Magnetization steps of spins 1/2 on a gyroelongated hexagonal bipyramid

All 14 sites have spin s = 1/2. H = Σ J Sᵢ·Sⱼ over 36 bonds:
J = 1 on the path 1–2–…–12, 1–6, 1–7, 1–8, 1–13, 2–8, 2–9, 2–13, 3–9, 3–10, 3–13, 4–10, 4–11, 4–13, 5–11, 5–12, 5–13, 6–12, 6–13, 7–12, 7–14, 8–14, 9–14, 10–14, 11–14, 12–14
Bound the lowest energy E(S) of each total spin. With M the total Sᶻ, which M are provably the ground state's in H − hM?

Bounds on E(S) are rounded outwards (lower ones down, upper ones up). Gaps, steps and percentages come from the printed numbers.

The polarized state has E(7) = 36×0.25 = 9. A magnon Σ uᵢS⁻ᵢ lowers this by ε if εuᵢ = Σⱼ J sⱼ(uᵢ − uⱼ). Here Σⱼ J sⱼ is 2.5 on {1…12} and 3 on {13,14}, which leads to ε(ε − 3/2)(ε − 5/2)²(ε − 7/2)⁵(ε − 4)(ε² − 4ε + 13/4)² = 0. The largest ε is 4. Magnons are bosons whose hard cores and SᶻSᶻ repulsion (J > 0) only raise the energy, so E(7 − k) ≥ 9 − 4k, and ε is the saturation field. A mode with this ε has u = 3 on {14}, 1 on {1…6}, −1 on {7…12} and −3 on {13}.

For S = 3, split H − (27/8)M into solvable pieces and their symmetry images, whose minima add up to a lower bound. S(A) sums the spins on the sites A. M′ is a piece's own M:
  (1/4) S(1,2,8)² − (3/4)M′ is least at spin 1/2: (1/4)×(3/4) − (3/4)×(1/2) = −3/16 [12 images]
  (1/4) S(1,2,13)² − (9/16)M′ is least at spin 1/2: (1/4)×(3/4) − (9/16)×(1/2) = −3/32 [12 images]
Bonds in several pieces get their full J: 2×1/2 = 1 on 1–2, 1–7, 1–13 (and bonds equivalent by symmetry). The pieces' fields total 3×3/4 + 2×9/16 = 27/8 on 1…12; 6×9/16 = 27/8 on 13, 14. Subtract the squares' s(s+1) terms, 27/2. The sum is −12×3/16 − 12×3/32 − 27/2 = −135/8, so at M = S, E(S) ≥ −135/8 + (27/8)S.

A moment bound minimizes ⟨H⟩ requiring only ⟨O†O⟩ ≥ 0 for spin polynomials O of a given degree (at degree 3, scalars and vectors on connected sites), and that S² acts as S(S+1) in the moments used. From degree 2 it also uses two facts about a sector's lowest state: ⟨[H, Sᵢ·Sⱼ×Sₖ]⟩ = 0, and ⟨[O, [H, O]]⟩ ≥ 0 for O = Σ c Sᵢ·Sⱼ. At S = 3 the sizes are 9 (<0.1 s), 168 (0.2 s) and 1414 (2 s) moments. Certified bounds on E(S), with the pieces retuned for each S:
S | multiplets | magnons ≥ | pieces ≥ | degree 1 ≥ | degree 2 ≥ | degree 3 ≥ | trial ≤
6 | 13 | 5.000 | 4.704 | −0.751 | 4.920 | 4.999 | 5.000
5 | 77 | 1.000 | 0.409 | −3.751 | 1.230 | 1.397 | 1.402
4 | 273 | −3.000 | −3.282 | −6.251 | −1.715 | −1.531 | −1.352
3 | 637 | −7.000 | −6.750 | −8.251 | −4.068 | −3.922 | −3.718
2 | 1001 | −11.000 | −9.000 | −9.751 | −5.826 | −5.650 | −5.139
1 | 1001 | −15.000 | −9.000 | −10.751 | −6.984 | −6.791 | −6.514
0 | 429 | −19.000 | −9.000 | −11.251 | −7.513 | −7.288 | −7.107

Relative to the spectrum's width, about 9 + 7.107 = 16.107, the worst gaps to the trial energies are 74% for magnons (at S = 0), 24% for pieces (at S = 2), 36% for degree 1 (at S = 6), 4.3% for degree 2 (at S = 2) and 3.2% for degree 3 (at S = 2).

M = S is lowest wherever its trial energy − hS is below the lower bound − hS′ of every other spin S′. That proves these steps below saturation:
  M = 0 between h = 0 and −6.791 + 7.107 = 0.316
  M = 1 between h = −6.514 + 7.288 = 0.774 and −5.65 + 6.514 = 0.864
  M = 3 between h = −3.718 + 5.65 = 1.932 and −1.531 + 3.718 = 2.187
  M = 4 between h = −1.352 + 3.922 = 2.57 and 1.397 + 1.352 = 2.749
  M = 5 between h = 1.402 + 1.531 = 2.933 and 5 − 1.402 = 3.598
  M = 6 between h = 5 − 1.397 = 3.603 and 9 − 5 = 4
The widest of these, at 5/7 of the full M, spans 17% of the saturation field. The table leaves M = 2 undecided.